Concavity between exact solutions for a quadratic-plus-sextic potential in three dimensions

(a) A particle in three dimensions has H = −∇² + V with V = 4r⁶ − 14r² (ħ²/2m = 1). E₀ is its lowest energy. Enclose E₀ using nearby potentials whose lowest states are known in closed form.
(b) A particle in three dimensions has H = −∇² + V with V = 4r⁶ − 22r² (ħ²/2m = 1). E₀ is its lowest energy with angular momentum ℓ = 2. The rest is as in (a).
(c) A particle in three dimensions has H = −∇² + V with V = 4r⁶ − 26r² (ħ²/2m = 1). E₀ is its lowest energy with angular momentum ℓ = 3. The rest is as in (a).

Bounds, including those on roots, are rounded outwards (lower ones down, upper ones up). Gaps and percentages come from the rounded numbers as printed.

(a) The ground state has no node, so work among radial states. Here ∇²ψ = ψ″ + 2ψ′/r, with weight r².

Let λ be the coefficient of r² in V, here −14. The lowest level E(λ) is a minimum of linear functions, so it is concave. With φ = e^(−r⁴/2),
  Hφ = [(λ + 10)r²]φ
  H(r²φ) = [(λ + 18)r⁴ − 6]φ
  H(r⁴φ) = [(λ + 26)r⁶ − 20r²]φ
At λ = −8N − 10, H keeps polynomials of degree N in r², times φ. The N + 1 eigenfunctions so found have at most N nodes, so they are the lowest.

N = 0, λ = −10: E = 0.

N = 1, λ = −18: the matrix [[0, −6], [−8, 0]] has the characteristic polynomial E² − 48, with lowest root −4√3, between −6.9283 and −6.9282.

N = 2, λ = −26: the matrix [[0, −6, 0], [−16, 0, −20], [0, −8, 0]] has the characteristic polynomial E(E − 16)(E + 16), with lowest root −16.

The chord from N = 0 to 1 lies under the curve, so E₀ ≥ (1/2)(−6.9283) ≥ −3.4642. The chord from N = 2 to 1, continued, lies over it: E₀ ≤ (3/2)(−6.9282) − (1/2)(−16) ≤ −2.3923.

A trial state does better. Take ψ = (1 + 4r²)φ with φ = e^(−2r²), so that ψ′/φ = 4r − 16r³. Averaging over the normalized φ², ⟨rⁿ⁺²⟩/⟨rⁿ⟩ = (n + 3)/8, so ⟨r²⟩ = 3/8, ⟨r⁴⟩ = 15/64, ⟨r⁶⟩ = 105/512, ⟨r⁸⟩ = 945/4096 and ⟨r¹⁰⟩ = 10395/32768. Then
  norm = ⟨16r⁴ + 8r² + 1⟩ = 15/4 + 3 + 1 = 31/4
  kinetic = ⟨256r⁶ − 128r⁴ + 16r²⟩ = 105/2 − 30 + 6 = 57/2
  potential = ⟨64r¹⁰ + 32r⁸ − 220r⁶ − 112r⁴ − 14r²⟩ = 10395/512 + 945/128 − 5775/128 − 105/4 − 21/4 = −25053/512
and E₀ ≤ (57/2 − 25053/512)/(31/4) = −10461/3968 < −2.6363.

So −3.4642 ≤ E₀ ≤ −2.6363, a gap of 12% of the zero-point energy (6.88). Numerically (uncertified) E₀ ≈ −3.20330. On the same scale the lower bound misses it by 3.8%, and the upper bounds −2.3923 and −2.6363 by 12% and 8.2%.

(b) Writing ψ = r²Yf(r), with Y a spherical harmonic, makes f a radial function in 7 dimensions, with ∇²f = f″ + 6f′/r and weight r⁶.

Let λ be the coefficient of r² in V, here −22. With φ = e^(−r⁴/2),
  Hφ = [(λ + 18)r²]φ
  H(r²φ) = [(λ + 26)r⁴ − 14]φ
  H(r⁴φ) = [(λ + 34)r⁶ − 36r²]φ
At λ = −8N − 18, H keeps polynomials of degree N in r², times φ.

N = 0, λ = −18: E = 0.

N = 1, λ = −26: the matrix [[0, −14], [−8, 0]] has the characteristic polynomial E² − 112, with lowest root −4√7, between −10.5831 and −10.583.

N = 2, λ = −34: the matrix [[0, −14, 0], [−16, 0, −36], [0, −8, 0]] has the characteristic polynomial E(E² − 512), with lowest root −16√2, between −22.6275 and −22.6274.

The chord from N = 0 to 1 lies under the curve, so E₀ ≥ (1/2)(−10.5831) ≥ −5.2916. The chord from N = 2 to 1, continued, lies over it: E₀ ≤ (3/2)(−10.583) − (1/2)(−22.6275) ≤ −4.5607.

A trial state does better. Take f = φ = r³ e^(−5r²/2), so that f′/φ = 3/r − 5r. Averaging over the normalized φ², ⟨rⁿ⁺²⟩/⟨rⁿ⟩ = (n + 13)/10, so ⟨1/r²⟩ = 10/11, ⟨r²⟩ = 13/10 and ⟨r⁶⟩ = 663/200. Then
  kinetic = ⟨25r² − 30 + 9/r²⟩ = 65/2 − 30 + 90/11 = 235/22
  potential = ⟨4r⁶ − 22r²⟩ = 663/50 − 143/5 = −767/50
and E₀ ≤ 235/22 − 767/50 = −1281/275 < −4.6581.

So −5.2916 ≤ E₀ ≤ −4.6581, a gap of 4.3% of the height above the bottom of the well (14.7). Numerically (uncertified) E₀ ≈ −5.11000. On the same scale the lower bound misses it by 1.2%, and the upper bounds −4.5607 and −4.6581 by 3.7% and 3.1%.

(c) Writing ψ = r³Yf(r), with Y a spherical harmonic, makes f a radial function in 9 dimensions, with ∇²f = f″ + 8f′/r and weight r⁸.

Let λ be the coefficient of r² in V, here −26. With φ = e^(−r⁴/2),
  Hφ = [(λ + 22)r²]φ
  H(r²φ) = [(λ + 30)r⁴ − 18]φ
  H(r⁴φ) = [(λ + 38)r⁶ − 44r²]φ
At λ = −8N − 22, H keeps polynomials of degree N in r², times φ.

N = 0, λ = −22: E = 0.

N = 1, λ = −30: the matrix [[0, −18], [−8, 0]] has the characteristic polynomial (E − 12)(E + 12), with lowest root −12.

N = 2, λ = −38: the matrix [[0, −18, 0], [−16, 0, −44], [0, −8, 0]] has the characteristic polynomial E(E² − 640), with lowest root −8√10, between −25.2983 and −25.2982.

The chord from N = 0 to 1 lies under the curve, so E₀ ≥ (1/2)(−12) ≥ −6. The chord from N = 2 to 1, continued, lies over it: E₀ ≤ (3/2)(−12) − (1/2)(−25.2983) ≤ −5.3508.

A trial state does better. Take f = φ = r⁶ e^(−7r²/2), so that f′/φ = 6/r − 7r. Averaging over the normalized φ², ⟨rⁿ⁺²⟩/⟨rⁿ⟩ = (n + 21)/14, so ⟨1/r²⟩ = 14/19, ⟨r²⟩ = 3/2 and ⟨r⁶⟩ = 1725/392. Then
  kinetic = ⟨49r² − 84 + 36/r²⟩ = 147/2 − 84 + 504/19 = 609/38
  potential = ⟨4r⁶ − 26r²⟩ = 1725/98 − 39 = −2097/98
and E₀ ≤ 609/38 − 2097/98 = −5001/931 < −5.3716.

So −6.0000 ≤ E₀ ≤ −5.3716, a gap of 3.2% of the height above the bottom of the well (19.7). Numerically (uncertified) E₀ ≈ −5.83838. On the same scale the lower bound misses it by 0.82%, and the upper bounds −5.3508 and −5.3716 by 2.5% and 2.4%.